Ground-state bootstrap of a chain of double wells

On the whole of ℝ⁴, with ħ = 1, H = ½(p_x² + p_y² + p_z² + p_w²) + V and
  V = −2(x² + y² + z² + w²) + (x⁴ + y⁴ + z⁴ + w⁴) + 2y²z² + 0.25(x²y² + z²w²).
Bound the ground energy E₀ on both sides.

Bounds, including derived ones, are rounded outwards (lower ones down, upper ones up). Widths and growth factors come from the printed numbers, and keep two significant digits.

Expanded, V = x⁴ + 0.25x²y² + y⁴ + 2y²z² + z⁴ + 0.25z²w² + w⁴ − 2x² − 2y² − 2z² − 2w². The ground state is invariant under w → −w, z → −z, y → −y, x → −x and (x, y, z, w) → (w, z, y, x). The partial derivatives of V are
  V_x = 4x³ + 0.5xy² − 4x
  V_y = 0.5x²y + 4y³ + 4yz² − 4y
  V_z = 4y²z + 4z³ + 0.5zw² − 4z
  V_w = 0.5z²w + 4w³ − 4w
Stationarity, ⟨[H, O]⟩ = 0, gives
  O = xp_x: ⟨p_x²⟩ = 4⟨x⁴⟩ + 0.5⟨x²y²⟩ − 4⟨x²⟩
  O = yp_y: ⟨p_y²⟩ = 0.5⟨x²y²⟩ + 4⟨y⁴⟩ + 4⟨y²z²⟩ − 4⟨y²⟩
So E₀ = ⟨ε⟩, with ε = 3x⁴ + 0.75x²y² + 3y⁴ + 6y²z² + 3z⁴ + 0.75z²w² + 3w⁴ − 4x² − 4y² − 4z² − 4w².

Every state has ⟨O†O⟩ ≥ 0, and the ground state also has ⟨O†[H, O]⟩ ≥ 0, as O cannot lower its energy. For O = ∂_x + W, with a polynomial W, these are ⟨P⟩ ≥ 0 and ⟨N⟩ ≥ 0, where
  P = xV_x + W² − W_x, N = ½V_xx − 2WV_x + 0.5|∇W|², and likewise in the other variables.

From below:
  O = ∂_x + 0.5x: P₁ = 4x⁴ + 0.5x²y² − 3.75x² − 0.5
  O = ∂_y + 0.9y: P₂ = 0.5x²y² + 4y⁴ + 4y²z² − 3.19y² − 0.9
  O = ∂_z + 0.9z: P₃ = 4y²z² + 4z⁴ + 0.5z²w² − 3.19z² − 0.9
  O = ∂_w + 0.5w: P₄ = 0.5z²w² + 4w⁴ − 3.75w² − 0.5
  ε − 0.5P₁ − 0.5P₂ − 0.5P₃ − 0.5P₄ = x⁴ + 0.25x²y² + y⁴ + 2y²z² + z⁴ + 0.25z²w² + w⁴ − 2.125x² − 2.405y² − 2.405z² − 2.125w² + 1.4
This equals −2.1 + 0.09y²z² + vᵀGv, where the positive pivots of G's Gaussian elimination show that it is a sum of squares:
  v = (w², z², y², x², 1), G = [1, 0.125, 0, 0, −1.0625; 0.125, 1, 0.955, 0, −1.2025; 0, 0.955, 1, 0.125, −1.2025; 0, 0, 0.125, 1, −1.0625; −1.0625, −1.2025, −1.2025, −1.0625, 3.5], pivots ≈ 1.0, 0.98, 0.073, 0.79, 0.062
Hence E₀ ≥ −2.1.

From above:
  O = ∂_x + 2.3x: N₅ = −18.4x⁴ − 2.3x²y² + 24.4x² + 0.25y² + 0.645
  O = ∂_y + 2.8y: N₆ = −2.8x²y² − 22.4y⁴ − 22.4y²z² + 0.25x² + 28.4y² + 2z² + 1.92
  O = ∂_z + 2.8z: N₇ = −22.4y²z² − 22.4z⁴ − 2.8z²w² + 2y² + 28.4z² + 0.25w² + 1.92
  O = ∂_w + 2.3w: N₈ = −2.3z²w² − 18.4w⁴ + 0.25z² + 24.4w² + 0.645
  −ε − 0.164N₅ − 0.138N₆ − 0.138N₇ − 0.164N₈ = 0.0176x⁴ + 0.0136x²y² + 0.0912y⁴ + 0.1824y²z² + 0.0912z⁴ + 0.0136z²w² + 0.0176w⁴ − 0.0361x² − 0.2362y² − 0.2362z² − 0.0361w² − 0.74148
This equals −0.95 + 0.02y²z² + vᵀGv:
  v = (w², z², y², x², 1), G = [0.0176, 0.0068, 0, 0, −0.01805; 0.0068, 0.0912, 0.0812, 0, −0.1181; 0, 0.0812, 0.0912, 0.0068, −0.1181; 0, 0, 0.0068, 0.0176, −0.01805; −0.01805, −0.1181, −0.1181, −0.01805, 0.20852], pivots ≈ 0.018, 0.089, 0.017, 0.015, 0.026
Hence E₀ ≤ 0.95.

Give weight 1 to x, y, z and w and weight 2 to each momentum. Both conditions, for all O up to a total weight, and stationarity, for products of two such O, form a semidefinite program in the moments. Its least and greatest ⟨H⟩ bound E₀, and its duals are checked exactly. The width between the bounds is relative to the zero-point energy, E₀ − min V ≈ 2.80.

constraints | free moments | lower | upper | width | seconds
⟨V⟩ with position moments only | 8 | −2.7778 | none | — | 0.03
weight 2, without ⟨O†[H, O]⟩ ≥ 0 | 8 | −2.03 | none | — | 0.05
weight 2 (19 operators) | 8 | −2.03 | 0.91 | 1.1 | 0.06
weight 3 (55 operators) | 22 | −0.062 | 0.68 | 0.27 | 0.2
weight 4 (140 operators) | 51 | 0.01895 | 0.15 | 0.047 | 1
weight 5 (316 operators) | 109 | 0.019845 | 0.0216 | 6.3×10⁻⁴ | 8
weight 6 (660 operators) | 216 | 0.019858 | 0.01987472 | 6.0×10⁻⁶ | 71

Trial states give E₀ ≤ 0.050 (Hartree product) and E₀ ≤ 0.019892 (20 oscillator states a variable). The bootstrap's upper bound passes the first at weight 5.

With constraints left out at weight 4, each bound's distance from the opposite end of the best interval, [0.019858, 0.01987472], grows by the factor in brackets:

restriction | lower | upper
momenta appear in no product | −0.10 (×130) | 0.91 (×6.8)
no O above weight 2 mixes variables | −0.058 (×84) | 0.44 (×3.2)
⟨O†O⟩ only without momenta | −1.51 (×1700) | 0.53 (×3.9)
⟨O†[H, O]⟩ ≥ 0 only to weight 3, stationarity kept | −0.062 (×89) | 0.68 (×5.1)
no O of weight 4 acts on y or z | −0.004 (×26) | 0.49 (×3.6)

The same constraints bound other means. The further columns are uncertified.

mean of | certified at weight 4 | a loose optimum at weight 2, without ⟨O†[H, O]⟩ ≥ 0 | Hartree product state
x² | [0.521, 0.579] | 0.9948 | 0.55
y² | [0.398, 0.411] | 0.55 | 0.39
x²y² | [0.201, 0.232] | 0.51 | 0.22
y²w² | [0.207, 0.244] | 0.58 | 0.22
x⁴ | [0.640, 0.727] | 0.9943 | 0.68
p_x² | [0.57, 0.71] | 0.25 | 0.60

The loose optimum has ⟨x⁴⟩/⟨x²⟩² = 1.00, while the true ratio is in [1.90, 2.68]. The covariance of x² and y² is in [−0.037, 0.025], which leaves its sign open. O = x − 0.12x³ − 0.01xy² has zero mean, ⟨O[H, O]⟩ ≤ 0.3504 and ⟨O²⟩ ≥ 0.3802, so E₁ − E₀ ≤ 0.922 (diagonalization gives 0.840).